The vorticity at which a superconducting ring nucleates in a non-uniform field

The linearized Ginzburg–Landau operator H = (−i∇ − A)² + 4r² acts on the continuum ring 2/3 < r < 1, with ψ = 0 at r = 2/3 and ∂ψ/∂r = −½ψ at r = 1. The field is B = 8 − 4r², in the hole too, plus a line of 0.25 flux quanta at the centre, so A_φ = 0.25/r + 4r − r³. Which angular factor e^(imφ) has the lowest level E, and what is E?

Bounds are rounded outwards (lower ones down, upper ones up). Gaps come from the printed numbers.

The enclosed flux is Φ = 0.25 + 4r² − r⁴ quanta, and sector m has the potential (m − Φ)²/r² + 4r². Since 593/324 ≤ Φ ≤ 3.25, any m < 1 or m > 4 has a higher potential everywhere than the nearer of those two, and can't be lowest. Put r = 2/3 + (1/3)x and call the radial function f(x). For f > 0 obeying the boundary conditions, a sector's lowest level lies within the range of Hf/f (Barta). When its numerator and denominator are expanded in x^j(1 − x)^(n − j), with n the larger degree, Hf/f is a weighted mean of the ratios of their coefficients. Numerical solutions suggest separating the sectors at 25.8.

m = 3: Hf = [−(419904 + 419904x + 104976x²)f″ − (209952 + 104976x)f′ + (226585 − 173696x + 288736x² + 108736x³ − 18152x⁴ − 6656x⁵ + 640x⁶ + 256x⁷ + 16x⁸)f]/(46656 + 46656x + 11664x²), with f′(1) = −(1/6)f(1).
  f = x(104 − 26x − 31x² + 3x³ + 4x⁴), f′ = 104 − 52x − 93x² + 12x³ + 20x⁴,
  Hf/f = (123501992 + 69473046x + 5580521x² − 32964469x³ − 23778108x⁴ − 3419664x⁵ + 2283480x⁶ + 596808x⁷ − 117408x⁸ − 33056x⁹ + 2832x¹⁰ + 1072x¹¹ + 64x¹²)/(4852224 + 3639168x − 1446336x² − 1609632x³ − 34992x⁴ + 221616x⁵ + 46656x⁶).
The ratios are 123501992/4852224 ≈ 25.45, 1551496950/61865856 ≈ 25.08, 8920915499/358831296 ≈ 24.86, 31014296511/1251570528 ≈ 24.78, 72527203746/2922706800 ≈ 24.82, 120028979952/4812321456 ≈ 24.94, 143927840682/5726429136 ≈ 25.13, 125773803810/4959941040 ≈ 25.36, 79330940568/3102239088 ≈ 25.57, 35134010658/1365912720 ≈ 25.72, 10338371091/401743152 ≈ 25.73, 1807312743/70858800 ≈ 25.51, 141127110/5668704 ≈ 24.90, all below 25.8.

m = 1: Hf = [−(419904 + 419904x + 104976x²)f″ − (209952 + 104976x)f′ + (155305 + 406912x + 350944x² + 67264x³ − 23336x⁴ − 6656x⁵ + 640x⁶ + 256x⁷ + 16x⁸)f]/(46656 + 46656x + 11664x²).
  f = x(12 − 3x − 5x² + 2x³), f′ = 12 − 6x − 15x² + 8x³,
  Hf/f = (16980204 + 11345445x − 4819325x² − 5328846x³ − 1422720x⁴ + 355704x⁵ + 278856x⁶ − 12240x⁷ − 17088x⁸ − 48x⁹ + 432x¹⁰ + 32x¹¹)/(559872 + 419904x − 233280x² − 174960x³ + 34992x⁴ + 23328x⁵).
The ratios are 16980204/559872 ≈ 30.33, 198127689/6578496 ≈ 30.12, 1042546345/34758720 ≈ 29.99, 3263575914/109000080 ≈ 29.94, 6747371532/225383472 ≈ 29.94, 9663763374/322614576 ≈ 29.95, 9770792022/326160432 ≈ 29.96, 6962679000/232871760 ≈ 29.90, 3419989776/115065360 ≈ 29.72, 1099875105/37476432 ≈ 29.35, 207701577/7243344 ≈ 28.67, 17360406/629856 ≈ 27.56, all above 25.8.

m = 2: Hf = [−(419904 + 419904x + 104976x²)f″ − (209952 + 104976x)f′ + (85969 + 116608x + 319840x² + 88000x³ − 20744x⁴ − 6656x⁵ + 640x⁶ + 256x⁷ + 16x⁸)f]/(46656 + 46656x + 11664x²).
  f = x(200 − 50x − 73x² + 20x³ + 8x⁴ − 3x⁵), f′ = 200 − 100x − 219x² + 80x³ + 40x⁴ − 18x⁵,
  Hf/f = (243102152 + 169138830x − 63926665x² − 76568684x³ − 8301912x⁴ + 11691165x⁵ + 5944008x⁶ − 165312x⁷ − 619392x⁸ + 2296x⁹ + 29040x¹⁰ + 448x¹¹ − 640x¹² − 48x¹³)/(9331200 + 6998400x − 3405888x² − 3055968x³ + 454896x⁴ + 466560x⁵ − 46656x⁶ − 34992x⁷).
The ratios are 243102152/9331200 ≈ 26.05, 3329466806/128304000 ≈ 25.95, 20927707151/808408512 ≈ 25.89, 79910616253/3090096864 ≈ 25.86, 206738625953/7994027376 ≈ 25.86, 382539673926/14778532944 ≈ 25.88, 520637809158/20084474880 ≈ 25.92, 527505463638/20314500624 ≈ 25.97, 397732872618/15290617536 ≈ 26.01, 220341343014/8458137936 ≈ 26.05, 87157539243/3341689344 ≈ 26.08, 23308308981/892820880 ≈ 26.11, 3777541677/144551952 ≈ 26.13, 280325286/10707552 ≈ 26.18, all above 25.8.

m = 4: Hf = [−(419904 + 419904x + 104976x²)f″ − (209952 + 104976x)f′ + (577153 − 464000x + 257632x² + 129472x³ − 15560x⁴ − 6656x⁵ + 640x⁶ + 256x⁷ + 16x⁸)f]/(46656 + 46656x + 11664x²).
  f = x(56 − 14x − 10x² − 7x³ + 5x⁴), f′ = 56 − 28x − 30x² − 28x³ + 25x⁴,
  Hf/f = (69272120 + 38579250x + 23759894x² − 31238375x³ − 12248523x⁴ − 5573040x⁵ + 666480x⁶ + 828216x⁷ − 40296x⁸ − 40544x⁹ + 1248x¹⁰ + 1168x¹¹ + 80x¹²)/(2612736 + 1959552x − 466560x² − 956448x³ − 209952x⁴ + 151632x⁵ + 58320x⁶).
The ratios are 69272120/2612736 ≈ 26.51, 869844690/33312384 ≈ 26.11, 5020091564/193529088 ≈ 25.94, 17568085715/676955232 ≈ 25.95, 41431076982/1586817216 ≈ 26.11, 69217716096/2623991760 ≈ 26.38, 83815303176/3136402944 ≈ 26.72, 73940466546/2728291248 ≈ 27.10, 47036039364/1712951712 ≈ 27.46, 20973042774/756515376 ≈ 27.72, 6196357116/222969024 ≈ 27.79, 1082952099/39366000 ≈ 27.51, 83967678/3149280 ≈ 26.66, all above 25.8.

So the ground state has m = 3. Polynomials fitted to flatten Hf/f about the numerical energies, checked exactly, for it and for m = 2, which lies about 0.713 higher:
degree | E ≥ | E ≤ | m = 2 level ≥ | ≤ | E's gap/splitting | seconds
3 | 19 | 32 | 17 | 34 | 18 | 0.009
4 | 24.5 | 27.0 | 25.75 | 26.50 | 3.5 | 0.02
6 | 25.314 | 25.354 | 26.028 | 26.065 | 0.056 | 0.02
8 | 25.33356 | 25.33384 | 26.04664 | 26.04696 | 3.9e-4 | 0.03
11 | 25.3336971 | 25.3336991 | 26.04680277 | 26.04680318 | 2.8e-6 | 0.05

The candidate sectors' lowest levels are about 29.272 (m = 1), 26.047 (m = 2), 25.334 (m = 3) and 27.123 (m = 4).

The lowest sector as B is scaled, with the flux line fixed:
factor | m | lower | upper
0.3 | 1 | 25.1671 | 25.1672
0.55 | 2 | 25.3516 | 25.3517
0.85 | 2 | 25.4471 | 25.4472
1 | 3 | 25.3336 | 25.3337
1.1 | 3 | 25.3022 | 25.3023
So E is lower at factor 1 than at 0.85, although the field is stronger.